A strict-correlation bound on the ground state of three electrons hopping on 12 sites of a face-centred cubic lattice

A finite lattice model has three spin-polarized electrons, at most one per site. With coordinates in units of 1/√2, the sites are A (1,1,0), B (1,0,1), C (0,1,1), D (2,1,1), E (3,2,1), F (1,1,2), G (2,2,2), H (3,3,2), J (2,1,3), K (3,2,3), L (2,3,3), M (3,3,4). The softened Coulomb pair energy 200/√(r² + 2) is rounded to w = 115, 100, 89, 82, 76, 71, 67, 55, 53 at squared distances r² = 1, 2, 3, 4, 5, 6, 7, 11, 12. A trap 6r² around G gives the rounded site energies v = A 18, B 18, C 18, D 6, E 6, F 6, G 0, H 6, J 6, K 6, L 6, M 18. With n_i counting the particles on site i, the Hamiltonian is Ĥ = T + Σ v_i n_i + W, where W is the total repulsion and T hops with amplitude −t = −15 along the bonds AB, AC, AD, BC, BD, BF, CF, DE, DF, DG, EG, EH, FG, FJ, GH, GJ, GK, GL, HK, HL, JK, KL, KM, LM. E₀ is its lowest eigenvalue.

Bounds are rounded outwards (lower ones down, upper ones up). Gaps come from the printed numbers.

The pair energies are
    B   C   D   E   F   G   H   J   K   L   M
A 115 115 115  89 100  89  71  76  67  67  53
B     115 115  82 115  89  67  89  71  67  55
C         100  76 115  89  67  82  67  71  55
D             115 115 115  89 100  89  82  67
E                  89 115 115  89 100  89  76
F                     115  82 115  89  89  71
G                         115 115 115 115  89
H                              89 115 115 100
J                                 115 100  89
K                                     115 115
L                                         115

Upper bounds. Without hopping, the best configuration (list of occupied sites) is CEM, with repulsion 76 + 55 + 76 = 207 and site energy 42, so E₀ ≤ 249. A trial vector from diagonalizing 220 states gives E₀ ≤ 153.57, with ⟨n⟩ = A 0.24, B 0.31, C 0.30, D 0.16, E 0.32, F 0.13, G 0.26, H 0.19, J 0.06, K 0.21, L 0.23, M 0.59. Gaps are relative to the 95.43 that hopping gains.

Lower bounds. For any potential u, Ĥ = (T + Σ (v_i + u_i) n_i) + (W − Σ u_i n_i). The first part describes free fermions, and is at least the sum of its lowest filled levels, which are rounded down here. The second is classical, and is at least its minimum over the 220 configurations.
1. Take u = 0. The filled levels sum to −60.43 − 34.06 − 10.90 = −105.39. The classical minimum is 207, at CEM. So E₀ ≥ 101.61 (gap 54%).
2. Take u = −v, which leaves bare hopping. The filled levels sum to −66.00 − 45.45 − 19.23 = −130.68. The classical minimum is 207 + 42 = 249, at CEM. So E₀ ≥ 118.32 (gap 37%).
3. Take the mean field of the trial occupations, Σ_{j≠i} w_ij ⟨n_j⟩, rounded and shifted: u = (43, 37, 33, 86, 54, 85, 89, 75, 87, 80, 72, 0). The filled levels sum to 5.51 + 13.21 + 31.52 = 50.24. The classical minimum is 278 − 248 = 30, at DHJ. So E₀ ≥ 80.24 (gap 77%).
4. Maximize over u, which is Kohn–Sham theory with the strictly correlated functional, and round: u = (2, 4, 2, 36, 21, 31, 45, 29, 21, 34, 29, 0). The filled levels sum to −31.55 − 17.02 + 7.70 = −40.87. The classical minimum is 231 − 47 = 184, at AGM (tied with 10 others). So E₀ ≥ 143.13 (gap 11%).

Before u is rounded, mixtures of the free ground states and of the classical minima share one density, A 0.26, B 0.30, C 0.29, D 0.17, E 0.29, F 0.16, G 0.26, H 0.18, J 0.10, K 0.23, L 0.24, M 0.53 (uncertified; rounding makes them total 3.01). The determinant of the filled levels is itself a trial state, with energy at most 155.5. The gap of 10.44 has two sources: the trial vector lies 1.47 above step 4's sum of levels and 8.97 above its classical minimum. Eight of the vector's likeliest configurations are
configuration | repulsion W | Σu | W − Σu above its minimum | probability
BGM | 89 + 55 + 89 = 233 | 49 | 0 | 0.052
CGM | 89 + 55 + 89 = 233 | 47 | 2 | 0.046
BEM | 82 + 55 + 76 = 213 | 25 | 4 | 0.045
CEM | 76 + 55 + 76 = 207 | 23 | 0 | 0.044
AGM | 89 + 53 + 89 = 231 | 47 | 0 | 0.043
BHM | 67 + 55 + 100 = 222 | 33 | 5 | 0.035
AEM | 89 + 53 + 76 = 218 | 23 | 11 | 0.030
CHM | 67 + 55 + 100 = 222 | 31 | 7 | 0.028

Changing the hopping, with u optimized anew and each gap relative to that hopping's gain:
t | E₀ ≥, with u = 0 | E₀ ≥, best u | E₀ ≤ | gap
2 | 208.4 | 244.62 | 246.15 | 54%
8 | 160.9 | 201.26 | 209.67 | 21%
15 | 101.6 | 143.13 | 153.57 | 11%
20 | 58.6 | 100.66 | 111.74 | 8.1%
80 | −462.4 | −418.93 | −406.01 | 2.0%
200 | −1507.4 | −1463.26 | −1449.95 | 0.78%